Ground-state bootstrap of a soft mode with two components

On the whole of ℝ², with ħ = 1, H = ½(p_x² + p_y²) + V and
  V = −0.25(x² + y²) − 0.25(x² + y²)² + 0.1(x² + y²)³ − 0.5x + 0.5x².
Bound the ground energy E₀ on both sides.

Bounds, including derived ones, are rounded outwards (lower ones down, upper ones up). Widths and growth factors come from the printed numbers.

Expanded, V = 0.1x⁶ + 0.3x⁴y² + 0.3x²y⁴ + 0.1y⁶ − 0.25x⁴ − 0.5x²y² − 0.25y⁴ + 0.25x² − 0.25y² − 0.5x. The ground state is invariant under y → −y. The partial derivatives of V are
  V_x = 0.6x⁵ + 1.2x³y² + 0.6xy⁴ − x³ − xy² + 0.5x − 0.5
  V_y = 0.6x⁴y + 1.2x²y³ + 0.6y⁵ − x²y − y³ − 0.5y
Stationarity, ⟨[H, O]⟩ = 0, gives
  O = xp_x: ⟨p_x²⟩ = 0.6⟨x⁶⟩ + 1.2⟨x⁴y²⟩ + 0.6⟨x²y⁴⟩ − ⟨x⁴⟩ − ⟨x²y²⟩ + 0.5⟨x²⟩ − 0.5⟨x⟩
  O = yp_y: ⟨p_y²⟩ = 0.6⟨x⁴y²⟩ + 1.2⟨x²y⁴⟩ + 0.6⟨y⁶⟩ − ⟨x²y²⟩ − ⟨y⁴⟩ − 0.5⟨y²⟩
  O = p_x: 0.6⟨x⁵⟩ + 1.2⟨x³y²⟩ + 0.6⟨xy⁴⟩ − ⟨x³⟩ − ⟨xy²⟩ + 0.5⟨x⟩ − 0.5 = 0
So E₀ = ⟨ε⟩, with ε = 0.4x⁶ + 1.2x⁴y² + 1.2x²y⁴ + 0.4y⁶ − 0.75x⁴ − 1.5x²y² − 0.75y⁴ + 0.5x² − 0.5y² − 0.75x.

Every state has ⟨O†O⟩ ≥ 0, and the ground state also has ⟨O†[H, O]⟩ ≥ 0, as O cannot lower its energy. For O = ∂_x + W, with a polynomial W, these are ⟨P⟩ ≥ 0 and ⟨N⟩ ≥ 0, where
  P = xV_x + W² − W_x, N = ½V_xx − 2WV_x + 0.5|∇W|², and likewise in the other variables.

From below:
  O = ∂_x − 0.47 + 0.74x + 0.04x² + 0.18x³ + 0.16xy²: P₁ = 0.6324x⁶ + 1.2576x⁴y² + 0.6256x²y⁴ + 0.0144x⁵ + 0.0128x³y² − 0.732x⁴ − 0.7632x²y² − 0.11x³ − 0.1504xy² + 0.47x² − 0.16y² − 1.2756x − 0.5191
  O = ∂_y − 0.01y + 0.05xy + 0.35x²y + 0.32y³: P₂ = 0.7225x⁴y² + 1.424x²y⁴ + 0.7024y⁶ + 0.035x³y² + 0.032xy⁴ − 1.0045x²y² − 1.0064y⁴ − 0.001xy² − 0.35x² − 1.4599y² − 0.05x + 0.01
  ε − 0.5P₁ − 0.5P₂ = 0.0838x⁶ + 0.20995x⁴y² + 0.1752x²y⁴ + 0.0488y⁶ − 0.0072x⁵ − 0.0239x³y² − 0.016xy⁴ − 0.384x⁴ − 0.61615x²y² − 0.2468y⁴ + 0.055x³ + 0.0757xy² + 0.44x² + 0.30995y² − 0.0872x + 0.25455
This equals 0.245 + Σ vᵀGv, where the positive pivots of G's Gaussian elimination show that it is a sum of squares:
  v = (xy², x³, y², x², x, 1), G = [0.0713, 0.07657, −0.008, −0.00316, −0.1765, 0.01756; 0.07657, 0.0838, −0.00879, −0.0036, −0.1926, 0.01889; −0.008, −0.00879, 0.0014, 0.000825, 0.02029, −0.002925; −0.00316, −0.0036, 0.000825, 0.0012, 0.00861, −0.001864; −0.1765, −0.1926, 0.02029, 0.00861, 0.443728, −0.0436; 0.01756, 0.01889, −0.002925, −0.001864, −0.0436, 0.00955], pivots ≈ 0.071, 0.0016, 4.8×10⁻⁴, 6.2×10⁻⁴, 7.1×10⁻⁴, 0.0032
  v = (y³, x²y, y), G = [0.0488, 0.05195, −0.1241; 0.05195, 0.05681, −0.1324; −0.1241, −0.1324, 0.3158], pivots ≈ 0.049, 0.0015, 1.5×10⁻⁴
Hence E₀ ≥ 0.245.

Give weight 1 to x and y and weight 3 to each momentum. Both conditions, for all O up to a total weight, and stationarity, for products of two such O, form a semidefinite program in the moments. Its least and greatest ⟨H⟩ bound E₀, and its duals are checked exactly. The width between the bounds is relative to the zero-point energy, E₀ − min V ≈ 1.19.

constraints | free moments | lower | upper | width | seconds
⟨V⟩ with position moments only | 15 | −0.8268 | none | — | 0.02
weight 3, without ⟨O†[H, O]⟩ ≥ 0 | 14 | 0.251 | none | — | 0.03
weight 3 (12 operators) | 19 | 0.251 | 0.921 | 0.56 | 0.05
weight 4 (21 operators) | 34 | 0.323 | 0.420 | 0.082 | 0.1
weight 5 (33 operators) | 52 | 0.3575 | 0.3656 | 0.0068 | 0.2
weight 6 (51 operators) | 70 | 0.358820 | 0.35917 | 2.9×10⁻⁴ | 1
weight 7 (75 operators) | 97 | 0.35890409 | 0.35890468 | 5.0×10⁻⁷ | 3
weight 8 (105 operators) | 130 | 0.35890426 | 0.35890427 | 8.4×10⁻⁹ | 12

Trial states give E₀ ≤ 0.393 (Hartree product) and E₀ ≤ 0.35890433 (44 oscillator states a variable). The bootstrap's upper bound passes the first at weight 5.

With constraints left out at weight 6, each bound's distance from the opposite end of the best interval, [0.35890426, 0.35890427], grows by the factor in brackets:

restriction | lower | upper
no product of two momenta | 0.35878 (×1.5) | 0.35938 (×1.8)
⟨O†[H, O]⟩ ≥ 0 only to weight 5, stationarity kept | 0.35868 (×2.7) | 0.35933 (×1.6)
⟨O†O⟩ only to weight 5 | 0.35852 (×4.6) | 0.3614 (×9.4)
no O of weight 6 acts on x | 0.35810 (×9.5) | 0.3631 (×16)
no O of weight 6 acts on y | 0.35826 (×7.6) | 0.3622 (×12)

The same constraints bound other means. The further columns are uncertified.

mean of | certified at weight 6 | a loose optimum at weight 3, without ⟨O†[H, O]⟩ ≥ 0 | Hartree product state
x | [0.39299, 0.39349] | 0.41 | 0.36
x² | [0.56843, 0.56894] | 0.59 | 0.53
y² | [0.68002, 0.68088] | 0.62 | 0.64
x²y² | [0.31409, 0.31465] | 0.37 | 0.34
x⁴ | [0.7978, 0.7989] | 0.97 | 0.69
p_x² | [0.66089, 0.66126] | 0.59 | 0.67

The covariance of x² and y² is in [−0.0733, −0.0718], so they are anticorrelated. O = y − 0.06xy − 0.05x²y − 0.08y³ has zero mean, ⟨O[H, O]⟩ ≤ 0.3305 and ⟨O²⟩ ≥ 0.4744, so E₁ − E₀ ≤ 0.697 (diagonalization gives 0.694). The harmonic approximation min V + ½Σω, with min V ≈ −0.827 and ω ≈ 0.93, 2.51, gives 0.893, which is provably too high.